The 5gδ level of NaHe¹²⁺ at R = 5 bohr

An electron in ℝ³ has H = −½Δ − 11/r_A − 2/r_B in atomic units, with A and B fixed 5 apart. In ξ = (r_A+r_B)/5 and η = (r_B−r_A)/5, 5gδ has axial angular momentum m = 2, no node in ξ and 2 nodes in η. We enclose the 5gδ eigenvalue E.

Bounds are rounded outwards (lower ones down, upper ones up). Gaps and percentages come from the printed numbers, unless stated otherwise.

At R = 0 the level is the 5g state of charge 13, at −169/50. 3dδ, 4fδ and 5gδ never cross, so at large R they end at −121/18 (n = 3 on A), −121/32 (n = 4 on A) and −121/50 (n = 5 on A), 5gδ with parabolic numbers n₁ = 0, n₂ = 2. The multipole series −121/50 − 2/R − 30/(11R²) estimates −2.929, without proof.

With E = −(2/25)p², 2r_Ar_B(H−E) splits into
X = −∂(ξ²−1)∂ + 4/(ξ²−1) + p²(ξ²−1) − 65ξ on ξ > 1 and Y = −∂(1−η²)∂ + 4/(1−η²) + p²(1−η²) − 45η on |η| < 1.
Let α be X's lowest eigenvalue, and β Y's third. Both grow with p, and they cancel at the p of 5gδ. So any p and λ with α ≥ λ ≥ −β prove E ≥ −(2/25)p², and the reverse inequalities prove the reverse.

For a lower bound take p = 6.1 and λ = −43.5, and put ν = 65/2p = 325/61 and x = 12.2(ξ−1). Expand in Laguerre functions, f = x e^(−x/2) Σ cₖLₖ⁽²⁾(x), whose squared norms go as the binomials C(k+2,2). X is the diagonal 24.4(k+3/2) − ν(ν−1) − 65, plus D†D with D = x d/dx + x/2 − 264/61, minus 24.4/(x+24.4). D†D is a sum of squares that link neighbouring k. The last term is −1 plus more squares, since f²x/(x+24.4) is the minimum of (f−d)² + xd²/24.4 over a second series d with coefficients dₖ. Dropping the squares that reach k ≥ 2 can only lower X + 43.5. It leaves a diagonal tail ≥ 39.8 and this form, exact in the proof and rounded here:
−8.958c₀² + 46.33c₁² + (3.328c₀ + 3c₁)² + (c₀ − d₀)² + 3(c₁ − d₁)² + 0.1230(d₀ − d₁)².
Gaussian elimination, here and below on the exact form, gives the pivots 1.12 (d₀), 2.23 (c₀), 3.10 (d₁), 11.5 (c₁). Each negative one counts an eigenvalue under λ, and with no negative pivot, α ≥ −43.5.

On series Σ (2l+1)uₗPₗ⁽²⁾(η) of associated Legendre functions, Y − 43.5 has the form Σ C(l+2,4)[(2l+1)(l²+l−88.5)uₗ² + 45(l+3)(uₗ−uₗ₊₁)² + 37.21(l+3)(l+4)(uₗ−uₗ₊₂)²/(2l+3)]. Dropping the squares that reach l ≥ 12 leaves a tail ≥ 67.5 and this symmetric 10×10 band matrix:
l | diagonal | to l+1 | to l+2 | pivot
2 | −28.03 | −225 | −159.5 | −28.0
3 | −234.3 | −1350 | −868.2 | 1572
4 | −171.5 | −4725 | −2841 | 733
5 | 2884 | −12600 | −7213 | −28566
6 | 17105 | −28350 | −15628 | 39887
7 | 61175 | −56700 | −30337 | 52456
8 | 171661 | −103950 | −54287 | 85653
9 | 413110 | −178200 | −91218 | 162177
10 | 745555 | −289575 | – | 268893
11 | 1.096×10⁶ | – | – | 324173
With 2 negative pivots, β ≥ 43.5 and E ≥ −(2/25)(6.1)² ≥ −2.977.

For an upper bound keep every square, but set the coefficients with k ≥ 2 or l ≥ 12 to zero, which can only raise α and β. At p = 6, λ = −43.5 and ν = 65/12, X + 43.5 gives
−10.42c₀² + 40.73c₁² + (3.417c₀ + 3c₁)² + 3(2.417c₁)² + (c₀ − d₀)² + 3(c₁ − d₁)² + 0.125(d₀ − d₁)² + 0.5d₁²,
which is about −4.5 at (d₀, c₀, d₁, c₁) = (5, 6, −1, −1), so α < −43.5. Y − 43.5 gives Σ C(l+2,4)[(2l+1)(l²+l−88.5)uₗ² + 45(l+3)(uₗ−uₗ₊₁)² + 36(l+3)(l+4)(uₗ−uₗ₊₂)²/(2l+3)]:
l | diagonal | to l+1 | to l+2 | pivot
2 | −33.21 | −225 | −154.3 | −33.2
3 | −262.5 | −1350 | −840 | 1262
4 | −269.1 | −4725 | −2749 | 374
5 | 2621 | −12600 | −6978 | −62887
6 | 16504 | −28350 | −15120 | 34210
7 | 59954 | −56700 | −29351 | 45358
8 | 169387 | −103950 | −52522 | 64222
9 | 409157 | −178200 | −88251 | 52783
10 | 884800 | −289575 | – | −847174
11 | 1.760×10⁶ | – | – | 2.35×10⁶
With 3 negative pivots, β < 43.5 and E < −2.880.

Keeping N Laguerre and L Legendre terms, and tuning p, gives these bounds on E. The spreads are the distances between the two bounds on α, and on β, at the true p.
N | L | α spread | β spread | lower | upper | gap/(−E) | time
0 | 0 | – | – | −19.4 | none | – | 9 ms
2 | 4 | 0.4 | 46 | −8.19 | −2.26 | 204% | 10 ms
2 | 6 | 0.4 | 21 | −5.04 | −2.67 | 81% | 10 ms
2 | 8 | 0.4 | 6 | −3.23 | −2.87 | 12% | 9 ms
2 | 10 | 0.4 | 0.3 | −2.947 | −2.908 | 1.3% | 9 ms
3 | 12 | 0.003 | 0.004 | −2.91342 | −2.91307 | 0.012% | 9 ms
4 | 14 | 9×10⁻⁷ | 3×10⁻⁵ | −2.9131148 | −2.9131132 | 5.5×10⁻⁵% | 10 ms
4 | 16 | 9×10⁻⁷ | 9×10⁻⁸ | −2.913113384 | −2.913113332 | 1.8×10⁻⁶% | 10 ms
The first row, with no squares, solves 6p + 32.5/p − 1056.25/p² = 91. With long cuts but one whole group of squares omitted, the bound is −6.99 without p²(1−η²) (140% too low), −5.63 without 45(1−η) (93% too low), −3.35 without D†D (15% too low) and −2.9203 without the differences of the dₖ (0.25% too low). The estimate −2.929 was 0.55% too low.

Uncertified, the eigenfunctions of X and Y for 5gδ have ⟨ξ⟩ = 1.335, ⟨ξ²⟩ = 1.817, ⟨η⟩ = 0.346 and ⟨η²⟩ = 0.266. So ⟨1/r_A⟩ = (2/5)(1.335 + 0.346)/(1.817 − 0.266) = 0.434, ⟨1/r_B⟩ = (2/5)(1.335 − 0.346)/(1.817 − 0.266) = 0.255. Their unrounded values give ⟨−½Δ⟩ = 2.37 and, by the virial theorem, dE/dR = 0.11.

Changing the number of ξ nodes from 0, cuts that reach a gap of 0.01% before rounding give:
level | ξ, η nodes | p | N | L | E
5gδ | 0, 2 | 6.0 | 3 | 13 | [−2.9133, −2.9130]
6gδ | 1, 2 | 5.1 | 5 | 12 | [−2.0783, −2.0782]
7gδ | 2, 2 | 4.4 | 6 | 11 | [−1.5557, −1.5555]
8gδ | 3, 2 | 3.9 | 7 | 11 | [−1.2073, −1.2072]
9gδ | 4, 2 | 3.5 | 8 | 11 | [−0.96375, −0.96373]
Written as −169/(2(n−δ)²), their midpoints have the quantum defects δ ≈ −0.386, −0.376, −0.370, −0.366 and −0.364.